Proving the ground-state spin of a seven-site cluster with 11 bonds as the repulsion varies

The seven sites have one orbital each, and the 11 bonds are 1–2–3–4–5, 1–6, 1–7, 2–4, 2–5, 2–6, 2–7 and 3–5. The Hamiltonian is H = −t Σ hᵢⱼ + Σ εᵢnᵢ + U Σ nᵢ↑nᵢ↓, where hᵢⱼ = Σσ (c†ᵢσ cⱼσ + h.c.) hops along a bond. Here t = 1, so energies are in units of t. The site energy εᵢ is −2 on site 2, and 0 elsewhere.

E(S) is the finite model's lowest energy with six electrons and total spin S. Which spin is lowest at each point of 4 ≤ U ≤ 12?

Lower bounds are rounded down, intervals where the spin is proved are rounded inwards, and those that contain a crossing outwards. Percentages come from the printed intervals.

The one-electron levels are −4.315, −1.707, 0, 0.555, 1 (twice) and 1.468, so six free electrons close a shell below a gap of 0.555. Values on a grid prove nothing in between, but each E is a minimum of functions linear in U, and so is concave. It therefore lies above the chord through any two lower bounds, between their points, and below the straight line ⟨H(U)⟩ of any one trial state, whose slope is that state's number of doubly occupied sites. The lower bounds below come from verified Cholesky factorizations (the numbers of multiplets are 490 for S = 0 and 588 for S = 1; 1.0 s in all), and the lines from the lowest state at each point, rounded upwards.

U | E(0) ≥ | line above E(0) | E(1) ≥ | line above E(1) | other spins ≥
4 | −8.0365 | −10.2585 + 0.5556U | −7.9284 | −9.9688 + 0.5102U | −6.4097
5 | −7.5341 | −9.7986 + 0.453U | −7.4676 | −9.5422 + 0.415U | −6.1163
6 | −7.1239 | −9.3468 + 0.3706U | −7.0922 | −9.1252 + 0.3389U | −5.8766
7 | −6.7874 | −8.9224 + 0.3051U | −6.7846 | −8.7359 + 0.2788U | −5.6797
7.4 | −6.6699 | −8.7628 + 0.2829U | −6.6772 | −8.5901 + 0.2586U | −5.6108
8 | −6.5093 | −8.5351 + 0.2533U | −6.5304 | −8.3825 + 0.2316U | −5.5164
8.9 | −6.3023 | −8.0685 + 0.1985U | −6.3378 | −8.0965 + 0.1977U | −5.3923
10 | −6.1034 | −7.7492 + 0.1646U | −6.1393 | −7.786 + 0.1647U | −5.2640
12 | −5.8211 | −7.2715 + 0.1209U | −5.8558 | −7.3173 + 0.1219U | −5.0800

The lines above E(1) from U = 10 and 12 meet at U ≈ 10.951, at a height of −5.9824. The nearest rival chord, under E(0), is at −5.9692 there and clears both ends too, so S = 1 on that whole interval. Between U = 7 and 7.4, the chord under E(1) minus the line −8.9224 + 0.3051U above E(0) goes from 0.0021 to −0.01254, which gives S = 0 from 7 up to 7.05. Between U = 8 and 7.4, the chord under E(0) minus the line −8.3825 + 0.2316U above E(1) goes from 0.0204 to −0.00124, which gives S = 1 from 8 down to 7.435. The points were chosen one at a time, each near the middle of a long stretch that was still open. Using every interval's chords and the lines from its two ends, they decide this much:

point added | proved | share of the range left open
4 and 12 | S = 0 on (4, 4.36); S = 1 on (11.79, 12) | 93%
8 | S = 0 on (4, 4.52); S = 1 on (7.87, 8.34) and (11.34, 12) | 79%
6 | S = 0 on (4, 4.78) and (5.35, 6.34); S = 1 on (7.74, 8.34) and (11.34, 12) | 62%
10 | S = 0 on (4, 4.78) and (5.35, 6.34); S = 1 on (7.74, 8.71) and (9.07, 12) | 29%
7 | S = 0 on (4, 4.78) and (5.35, 7.04); S = 1 on (7.57, 8.71) and (9.07, 12) | 18%
5 | S = 0 on (4, 7.04); S = 1 on (7.57, 8.71) and (9.07, 12) | 11%
7.4 | S = 0 on (4, 7.05); S = 1 on (7.21, 8.71) and (9.07, 12) | 6.5%
8.9 | S = 0 on (4, 7.05); S = 1 on (7.21, 12) | 2.0%

The singlet and the triplet cross somewhere in 7.05 ≤ U ≤ 7.21. At U = 7 their lines' slopes are 0.3051 and 0.2788, so raising U favours the triplet.